The second ²F° level of Ar¹⁵⁺, by projecting the repulsion

Ar¹⁵⁺ has three electrons around a clamped point nucleus of charge Z = 18. In the continuum, H = Σᵢ(pᵢ²/2 − 18/rᵢ) + Σᵢ<ⱼ 1/rᵢⱼ hartree. The sector ²F° has spin 1/2, L = 3 and odd parity, with multiplets at E₁ ≤ E₂ ≤ …. Enclose E₂.

Bounds and ranges are rounded outwards (lower ends down, upper ends up), with the blocks' levels rounded down. The shares kept and each step's gap come from the printed numbers.

Without repulsion the orbitals lie at −162/n², and ²F° begins with 1s²4f at −334.125; 1s²5f at −330.48; 1s²6f at −328.5. So E₂ ≥ −330.48. As Z → ∞ the second level becomes 1s²5f. The hydrogenic Slater integrals of 1s²5f, in units of Z, are F⁰ = 5/8 for 1s²; F⁰ = 0.04000, G³ = 1.160×10⁻⁵ for 1s5f.

For a projector P on pair functions, Cauchy–Schwarz gives 1/r₁₂ ≥ P(P r₁₂ P)⁻¹P (Bazley). With a single function this replaces ⟨1/r₁₂⟩ by 1/⟨r₁₂⟩. At Z = 18 the three pairs of 1s²5f ²F° are:
pair | number | ⟨1/r₁₂⟩ | ⟨r₁₂⟩ | share kept
1s² ¹S | 1 | F⁰ = 11.25 | 0.1215 | 73%
1s5f ³F° | 3/2 | F⁰ − G³/7 = 0.7200 | 1.752 | 79%
1s5f ¹F° | 1/2 | F⁰ + G³/7 = 0.7200 | 1.752 | 79%
Summed over pairs, that keeps 9.37 of a repulsion of 12.7.

Let P cover all pairs from 1s, 4f–5f, so that an electron outside this set feels no repulsion. Lower all omitted orbitals of each l to the first of them, written for instance ≥6f (Fox). This comparison Hamiltonian splits into blocks. The inner block, with all three in the set, has 20 states, starting at −323.845 and −321.007. The others have infinitely degenerate levels. Here are the lowest few, one for each symmetry of the core, which is named by its largest component:
1s² ¹S + ≥6f: −315.772 − 162/36 ≥ −320.272
1s + ≥2p, ≥3d: −162.000 − 162/4 − 162/9 ≥ −220.500
No such block undercuts −321.007, so E₂ ≥ −321.007.

Next we add hydrogenic shells or compact orbitals r^(l+j) exp(−36r), j = 0, 1, …, whose one-electron levels are also replaced by lower bounds. Compact (1,1) means one s and one p in all. At each step E₂ lies above the lesser of the two block columns, and below full CI in the same orbitals, all verified in interval arithmetic. Gaps are relative to 12.467, the best CI energy's rise above −330.48, and times leave out the integrals and the other moves.
step | added | states | inner block's second level | lowest other block | CI | gap | seconds | other moves tried, and their gaps
1 | 1s, 4f–5f | 20 | −321.007 | ¹S + ≥6f at −320.272 | −317.691 | 27% | 0.05 | –
2 | compact (1,1) | 44 | −318.959 | ¹S + ≥6f at −318.224 | −317.757 | 9.6% | 0.03 | 6f: 25%
3 | compact (2,2,1) | 126 | −318.532 | ¹S + ≥6f at −317.797 | −317.824 | 5.7% | 0.07 | 6f: 8.1%
4 | 6f | 232 | −318.489 | ¹S + ≥7f at −316.604 | −317.966 | 4.2% | 0.1 | compact (3,3,2,1): 4.6%
5 | compact (3,3,2,1) | 700 | −318.367 | ¹S + ≥7f at −316.483 | −317.984 | 3.1% | 0.2 | 7f: 4.0%
6 | compact (5,4,3,2) | 1687 | −318.307 | ¹S + ≥7f at −316.424 | −317.989 | 2.6% | 0.1 | 7f: 2.8%
7 | compact (7,6,5,4,3) | 8136 | −318.237 | ¹S + ≥7f at −316.359 | −317.990 | 2.0% | 1 | 7f: 2.3%
8 | 7f | 9438 | −318.223 | ¹S + ≥8f at −315.584 | −318.005 | 1.7% | 0.9 | –
9 | 8f | 10888 | −318.216 | ¹S + ≥9f at −315.052 | −318.010 | 1.7% | 1.0 | –
10 | 9f | 12500 | −318.212 | ¹S + ≥10f at −314.672 | −318.013 | 1.6% | 1.2 | –
Thus −318.212 ≤ E₂ ≤ −318.013, from step 10.

These diagnostics are uncertified, and use unrounded values. The last CI state's repulsion of 12.2 comes mainly from the pair symmetries below. The fourth column is the share that the projection misses in each step's own CI state. The last is how far the second inner level, whichever state that then is, falls if this symmetry's repulsion is dropped.
symmetry | pairs | repulsion | missed at steps 1–10 | fall
¹S | 1.00 | 10.9 | 27%, 6.6%, 3.4%, 3.4%, 2.4%, 1.9%, 1.3%, 1.3%, 1.3%, 1.3% | 10.9
³F° | 1.50 | 0.970 | 18%, 18%, 18%, 7.0%, 6.9%, 6.7%, 5.5%, 3.9%, 3.3%, 3.0% | 0.983
¹F° | 0.50 | 0.323 | 18%, 18%, 18%, 7.0%, 6.9%, 6.7%, 5.5%, 3.9%, 3.3%, 3.0% | 0.322
In all 0.18 is missed, 79% of it in ¹S pairs, against a last gap of 0.199. Traces aside, the CI state (in brackets, the inner block's) has 2.000 (2.000) s and 1.000 (1.000) f electrons, and in unscreened orbitals it includes 90.3% (93.0%) 1s²5f, 6.7% (4.6%) 1s²6f and 2.2% (1.8%) 1s²4f.

The ²F° continuum starts at the lowest ¹S level of Ar¹⁶⁺, which a separate calculation puts in [−312.91, −312.90]. So E₂ is bound by 5.10 to 5.32 hartree (138.7 to 144.8 eV). Step 10's other eigenvalues put E₁ in [−321.088, −320.898]. With the inner block's next level in place of its second, the lower bound on E₃ first clears −318.013 at step 3, with −317.797, and reaches −316.646 at step 10, which proves E₃ − E₂ ≥ 1.367.

Beyond first order, Δ = E₂ + (51/50)Z² − 0.70500Z lies in [−0.422, −0.223]. Projection and CI at other charges give:
Si¹¹⁺, Z = 14 (1s, 4f–8f + 25 compact): E₂ in [−190.422, −190.274], Δ in [−0.372, −0.224]
Fe²³⁺, Z = 26 (1s, 4f–9f + 25 compact): E₂ in [−671.717, −671.409], Δ in [−0.527, −0.219]